Closed-form bounds for an acyclic C₁₄H₁₆ hydrocarbon in the Hubbard model

The molecule is C₁₄H₁₆, with the SMILES C=CC=CC=CC=CC=C(C=C)C=C. Its 14 carbons, numbered in that order, have one π orbital each, and the 13 bonds are 1–2–…–12, 13–14 and 10–13. The Hamiltonian is H = −t Σ hᵢⱼ + U Σ nᵢ↑nᵢ↓, where hᵢⱼ = Σσ (c†ᵢσ cⱼσ + h.c.) hops along a bond. Here t = 1 and U = 4, so energies are in units of t.

We bracket E₀, the lowest energy of this finite lattice model with 14 π electrons, from the bond graph and its spectrum. Working figures are rounded, while bounds come from interval arithmetic.

Bounds are rounded outwards (lower ones down, upper ones up), and working figures to the nearest. Gaps and percentages come from the printed bounds, and a percentage after “at least” is rounded down.

The graph is bipartite, with the seven atoms 1, 3, 5, 7, 9, 11 and 13 on one sublattice and seven on the other, so by Lieb's theorem the ground state has spin 0. Its adjacency matrix A has no zero eigenvalues, and the eigenvalues are ±x, where y = x² solves y⁷ − 13y⁶ + 65y⁵ − 158y⁴ + 195y³ − 116y² + 27y − 1 = 0. So x = 2.0570, 1.8643, 1.5666, 1.1548, 1, 0.6783 and 0.2125. Dropping the repulsion gives E₀ ≥ −2Σx ≥ −17.068.

Langer and Mattis's bound splits H − 14 by spin, into two copies of Tσ + Σsᵢ(nᵢσ − ½), where Tσ is one spin's hopping and sᵢ = 2nᵢ,−σ − 1 = ±1 is conserved. With s the diagonal matrix of those signs, each is at least −½tr√(A² + 1 − (As + sA)). Changing sign on one sublattice reverses only the last term, so by concavity it can be dropped:
E₀ ≥ 14 − tr√(A² + 1) ≈ 14 − 2(2.2872 + 2.1156 + 1.8586 + 1.5276 + 1.4142 + 1.2083 + 1.0223) = −8.8676, and the certified bound is E₀ ≥ −8.868.

Counting closed walks avoids the eigenvalues. From tr A² = 26, Jensen's inequality gives E₀ ≥ 14 − 14√(13/7 + 1) ≥ −9.665. The graph has 13 bonds, 13 two-bond paths, 13 three-bond paths and one three-armed star, so tr A⁴ = 2×13 + 4×13 = 78 and tr A⁶ = 2×13 + 12×13 + 6×13 + 12×1 = 272. The Gauss rule with these moments of y = x² has nodes at the roots of 104y² − 445y + 247, 0.6555 and 3.6234, with weights 8.3315 and 5.6685. It can only overestimate √(y + 1), whose fourth derivative is negative, so E₀ ≥ −8.909, which recovers 95% of the 0.797 that Jensen lost.

For upper bounds, let the two spins fill the negative levels of −A with opposite staggered potentials ±Δ. At Δ = 1.6, with ω = √(x² + Δ²), each eigenvalue ±x contributes −x²/ω to the hopping energy and Δ/ω to the total staggered moment.

x | eigenvalues | ω | x²/ω | Δ/ω
2.0570 | 2 | 2.6060 | 1.6237 | 0.6140
1.8643 | 2 | 2.4567 | 1.4147 | 0.6513
1.5666 | 2 | 2.2392 | 1.0960 | 0.7145
1.1548 | 2 | 1.9732 | 0.6758 | 0.8109
1.0000 | 2 | 1.8868 | 0.5300 | 0.8480
0.6783 | 2 | 1.7378 | 0.2648 | 0.9207
0.2125 | 2 | 1.6140 | 0.0280 | 0.9913

The hopping energy is −11.2660, and the moment per atom is m = 0.79296. Each atom's double occupancy is (1 − mᵢ²)/4, and uneven moments only lower the total, so this spin-density wave's repulsion is at most 14(1 − m²) ≈ 5.1970, and E₀ ≤ −6.068. A self-consistent unrestricted determinant reaches −6.099, with |n↑ − n↓| = 0.88 (1), 0.87 (12, 14), 0.78 (9), 0.77 (3, 4, 5, 6, 7, 8, 11, 13), 0.76 (2) and 0.68 (10) on the atoms in brackets.

A product of singlets puts the two-electron ground state on 1–2, 3–4, 5–6, 7–8, 9–10, 11–12 and 13–14 (2 − √8 = −0.8284 each). The other six bonds average to zero, so E₀ ≤ −5.798.

With the unrestricted determinant, −8.868 ≤ E₀ ≤ −6.099, a gap of 45% of that state's binding energy from separate atoms. A matrix-product state of bond dimension 200 reaches −7.658, so at least 56% of that gap is on the upper side. Redoing the closed-form constructions at other U, with Δ retuned (to 0, the free determinant, for U ≤ 1), gives:

U | E₀ ≥ | ≤ spin-density wave | ≤ product of singlets | gap to the best of these
0.5 | −15.463 | −15.317 | −12.358 | 0.95%
1 | −14.106 | −13.567 | −10.930 | 4.0%
2 | −11.908 | −10.197 | −8.652 | 17%
8 | −5.625 | −3.192 | −3.304 | 70%
16 | −3.113 | −1.617 | −1.723 | 81%